An infinite chain of edge-sharing tetrahedra of SnH₂, with a cell of 10.9 bohr and model ions

The chain runs along x with period a = 10.9 bohr, and each cell holds Sn at ±(1/4, 0, 0) and H at ±(0, 3.2, 0), ±(1/2, 0, 3.2), given as (x/a, y, z) with y and z in bohr. The atoms are clamped model ions, with Z = 4, r_c = 1.1 for Sn, and Z = 1, r_c = 0 for H (a bare nucleus). They repel as point charges, and attract an electron by −Z[erf(2r/r_c + 2) + erf(2r/r_c − 2)]/2r. Electrons, N = 12 per cell, move in all of three-dimensional space with kinetic energy p²/2 and repulsion 1/r (atomic units). Bound the ground-state energy per cell, e, in the limit of long periodic supercells.

Bounds are rounded outwards (lower ones down, upper ones up). Gaps and percentages come from the printed numbers.

From below. Replace the repulsion by erf(r/s)/r with s = 2.1, which is smaller and has a positive Fourier transform. Its energy then lies above its tangent at any reference charge (Onsager). Neutralize each ion by Gaussian clouds ∝ exp(−r²/w²), with the charges Sn 4 (w = 2.3); H 1 (w = 1). The electrons become independent, and a cloud of charge q adds q erf(r/√(w² + s²))/r to its ion's potential, which makes it short-ranged:

r | 0.6 | 1 | 3 | 4 | 6
Sn | 0.77 | −0.19 | −0.23 | −0.069 | −0.0043
H | −1.2 | −0.54 | −0.023 | −0.0038 | ≈ 0

The constants per cell are −N/(s√π) = −3.224 for the electrons' self-energy, −5.554 for the clouds', and 0.801 from the leftover repulsions Σqq′ erfc(d/√(w² + w′² + s²))/d between sites at distance d. They come from these pairs, at unrounded d:

pair | d | number per cell | energy
Sn–H | 4.203 | 8 | 0.527
Sn–Sn | 5.450 | 2 | 0.273
others | – | – | 0.0009

Neumann walls can only lower the levels, so cut space at a centred tube of cross-section 15 × 15. Outside it the potential exceeds −0.0028, so nothing there lies below the Fermi level, −0.152. Each screened ion's potential is negative from the walls on, so adding its mirror images lowers the potential inside and makes it periodic. Those bands are certified with 4590 cosine and plane waves, where a Schur complement for the others costs 0.43, and on 13 k-points, where concavity in k costs 0.0029. With both allowances they sum to at least −3.670, and the occupied ones, with all but the farthest waves' part of that complement, are:

band | parity | near k = 0 | sampled range | electrons | energy
1 | even in y, even in z | −0.461 | −0.461 to −0.423 | 2 | −0.896
2 | even in y, even in z | −0.336 | −0.423 to −0.336 | 2 | −0.754
3 | even in y, odd in z | −0.290 | −0.290 to −0.288 | 2 | −0.578
4 | odd in y, even in z | −0.284 | −0.284 to −0.281 | 2 | −0.565
5 | even in y, even in z | −0.273 | −0.273 to −0.158 | 2 | −0.440
6 | odd in y, odd in z | −0.156 | −0.218 to −0.152 | 1.85 | −0.326
7 | even in y, even in z | −0.120 | −0.155 to −0.120 | 0.15 | −0.024
The energies total −3.583. Concavity, the farthest waves and rounding take off another 0.087.

From above. Take Bloch orbitals that vanish on the walls (4013 waves, periodic parts frozen around each of 5 k-points). Confining the electric field to the tube can only raise its energy (Thomson), which bounds the electrostatics by an Ewald sum over mirror images, whose cores only repel. The freezing damps exchange at separation r by no more than a factor 1 − (r/30)², and what lies beyond is negative and dropped.

trial state | kinetic | ions and Hartree ≤ | exchange ≤ | e ≤ | time
unpolarized | 3.775 | −9.796 | −2.678 | −8.69 | 7 s

The lower bound depends on the clouds as follows, each with its own s. The sums list the three constants in the order above, and gaps are relative to the trial state's exchange energy.

clouds | s | constants + bands | e ≥ | gap to −8.69, over 2.678 | time
points (w = 0) | 2.9 | −2.335 − 7.004 + 0.355 − 3.695 | −12.68 | 149% | 26 s
Sn 4 (w = 2.3); H 1 (w = 1) | 2.1 | −3.224 − 5.554 + 0.801 − 3.670 | −11.65 | 111% | 27 s
Sn 2.2 (w = 2.3) + 1.8 (w = 2.2); H 0.6 (w = 0.7) + 0.4 (w = 1.5) | 2.1 | −3.224 − 5.604 + 0.784 − 3.609 | −11.66 | 111% | 23 s

At fixed clouds, s trades two losses, measured here in the best trial state: the dropped repulsion erfc(r/s)/r, mirror images included, and the energy of the density's fluctuations about its mean.

s | dropped repulsion | fluctuations | constants + bands | e ≥
0.95 | 0.254 | 4.67 | −7.127 − 6.653 + 0.338 − 1.151 | −14.60
1.5 | 0.614 | 2.30 | −4.514 − 6.135 + 0.504 − 2.111 | −12.26
2.1 | 1.17 | 1.28 | −3.224 − 5.554 + 0.801 − 3.670 | −11.65
2.6 | 1.73 | 0.864 | −2.604 − 5.098 + 1.142 − 5.254 | −11.82
3.2 | 2.51 | 0.580 | −2.116 − 4.602 + 1.648 − 7.342 | −12.42

The walls can also be moved in. The spreads are the electrons' uncertified rms y and z.

tube | potential outside ≥ | e ≥ (Neumann) | spread | e ≤ (Dirichlet) | spread
12 × 12 | −0.041 | −11.71 | 2.06, 2.06 | −8.64 | 1.86, 1.92
13 × 13 | −0.018 | −11.61 | 2.03, 2.03 | −8.67 | 1.95, 1.88
15 × 15 | −0.0028 | −11.65 | 2.13, 2.14 | −8.69 | 1.98, 1.90

So −11.61 ≤ e ≤ −8.69, a gap of 0.243 per electron. Per cell it is 109% of the trial exchange energy and 34% of the upper bound's size. Narrowing the tube to 12 × 12 costs 0.06 below and 0.05 above. At s = 2.1 the two losses make up 39.5% and 43.2% of the widest tube's gap of 2.96, and the band sum's allowances 14.6%, which leaves 2.7% for the rest.